A one-dimensional mixture of one Bose gas and two Fermi gases with contact repulsion

Spinless particles fill an infinite line, with ħ = 1, total density 1 and pair potentials λc δ(x − x′). We bound the ground-state energy per particle, E, at λ = 0.05, 0.2, 0.5 and 2.

Species | Density | Mass | c with A | c with B | c with C
A (boson) | 0.1 | 1 | 3 | 1 | 0
B (fermion) | 0.7 | 2 | 1 | – | 1
C (fermion) | 0.2 | 2 | 0 | 1 | –

Bounds on E and e(γ) are rounded outwards (lower ones down, upper ones up). Gaps come from the printed numbers.

A Lieb–Liniger gas of density n, inverse mass μ and coupling g has the energy density μn³e(γ)/2, with γ = g/(μn). Here e rises from γ at weak coupling to π²/3, and is enclosed from its integral equation, at the unrounded γ. The lowest state of any symmetry is bosonic, so this is a lower bound for any set of species that share μ and g. Split H into such pieces, where the μ's of those that hold a species add to at most its 1/mass, and the g's of those that hold a pair to at most its λc. The pieces' energies add to a lower bound. Like fermions never meet, so their coupling counts as ∞.

λ | Piece | n | μ | g | γ | e(γ) ≥ | Energy
0.05 | AB | 0.8 | 0.0032 | 0.05 | 19.5 | 2.712 | 0.00222
0.05 | BC | 0.9 | 0.0057 | 0.05 | 9.75 | 2.292 | 0.00476
0.05 | A | 0.1 | 0.9968 | 0.1 | 1.00 | 0.6407 | 0.00032
0.05 | B | 0.7 | 0.4911 | ∞ | ∞ | 3.289 | 0.27701
0.05 | C | 0.2 | 0.4943 | ∞ | ∞ | 3.289 | 0.00650
So E ≥ 0.2908.
0.2 | AB | 0.8 | 0.013 | 0.2 | 19.2 | 2.7050 | 0.00900
0.2 | BC | 0.9 | 0.023 | 0.2 | 9.66 | 2.2862 | 0.01917
0.2 | A | 0.1 | 0.987 | 0.4 | 4.05 | 1.5951 | 0.00079
0.2 | B | 0.7 | 0.464 | ∞ | ∞ | 3.2898 | 0.26179
0.2 | C | 0.2 | 0.477 | ∞ | ∞ | 3.2898 | 0.00628
So E ≥ 0.2970.
0.5 | AB | 0.8 | 0.032 | 0.5 | 19.5 | 2.712 | 0.0222
0.5 | BC | 0.9 | 0.057 | 0.5 | 9.75 | 2.292 | 0.0476
0.5 | A | 0.1 | 0.968 | 1 | 10.3 | 2.333 | 0.0011
0.5 | B | 0.7 | 0.411 | ∞ | ∞ | 3.289 | 0.2318
0.5 | C | 0.2 | 0.443 | ∞ | ∞ | 3.289 | 0.0058
So E ≥ 0.308.
2 | AB | 0.8 | 0.13 | 2 | 19.2 | 2.705 | 0.0900
2 | BC | 0.9 | 0.23 | 2 | 9.66 | 2.286 | 0.1916
2 | A | 0.1 | 0.87 | 4 | 46.0 | 3.021 | 0.0013
2 | B | 0.7 | 0.14 | ∞ | ∞ | 3.289 | 0.0790
2 | C | 0.2 | 0.27 | ∞ | ∞ | 3.289 | 0.0036
So E ≥ 0.365.

From above, a group of species shares one Lieb–Liniger wavefunction, with μ averaged over its particles and g over its pairs. Groups that overlap are independent, and add the mean field λc n n′ for each two of their species. Separate domains divide the line; n is then the density inside one, and its energy is weighted by its share.

λ | Group | Domain (share) | n | μ | g | γ | e(γ) ≤ | Energy
0.05 | A | 1 (1) | 0.1 | 1 | 0.15 | 1.50 | 0.8624 | 0.00043
0.05 | B | 1 (1) | 0.7 | 0.5 | ∞ | ∞ | 3.290 | 0.28212
0.05 | C | 1 (1) | 0.2 | 0.5 | ∞ | ∞ | 3.290 | 0.00658
Mean field adds 0.01050, so E ≤ 0.2997.
0.2 | A | 1 (1) | 0.1 | 1 | 0.6 | 6.00 | 1.919 | 0.00096
0.2 | B | 1 (1) | 0.7 | 0.5 | ∞ | ∞ | 3.290 | 0.28212
0.2 | C | 1 (1) | 0.2 | 0.5 | ∞ | ∞ | 3.290 | 0.00658
Mean field adds 0.04200, so E ≤ 0.3317.
0.5 | A | 1 (1) | 0.1 | 1 | 1.5 | 15.0 | 2.572 | 0.0013
0.5 | B | 1 (1) | 0.7 | 0.5 | ∞ | ∞ | 3.290 | 0.2821
0.5 | C | 1 (1) | 0.2 | 0.5 | ∞ | ∞ | 3.290 | 0.0066
Mean field adds 0.1050, so E ≤ 0.395.
2 | A | 1 (0.23) | 10/23 | 1 | 6 | 13.8 | 2.5226 | 0.02384
2 | C | 1 (0.23) | 20/23 | 0.5 | ∞ | ∞ | 3.2899 | 0.12438
2 | B | 2 (0.77) | 10/11 | 0.5 | ∞ | ∞ | 3.2899 | 0.47581
So E ≤ 0.625.

Method | λ = 0.05 | λ = 0.2 | λ = 0.5 | λ = 2
E ≥, pieces of one species (0.03 s per λ) | 0.2891 | 0.2896 | 0.289 | 0.290
E ≥, pieces of up to two species (0.05 s) | 0.2908 | 0.2970 | 0.308 | 0.365
E ≥, pieces of up to three species (0.04 s) | 0.2908 | 0.2970 | 0.308 | 0.365
E ≤, all independent | 0.2997 | 0.3317 | 0.395 | 0.711
E ≤, one group | 0.9048 | 0.9048 | 0.905 | 0.905
E ≤, all apart | 0.6592 | 0.7113 | 0.761 | 0.837
E ≤, best grouping | 0.2997 | 0.3317 | 0.395 | 0.625
best gap/upper bound | 3.0% | 10% | 22% | 42%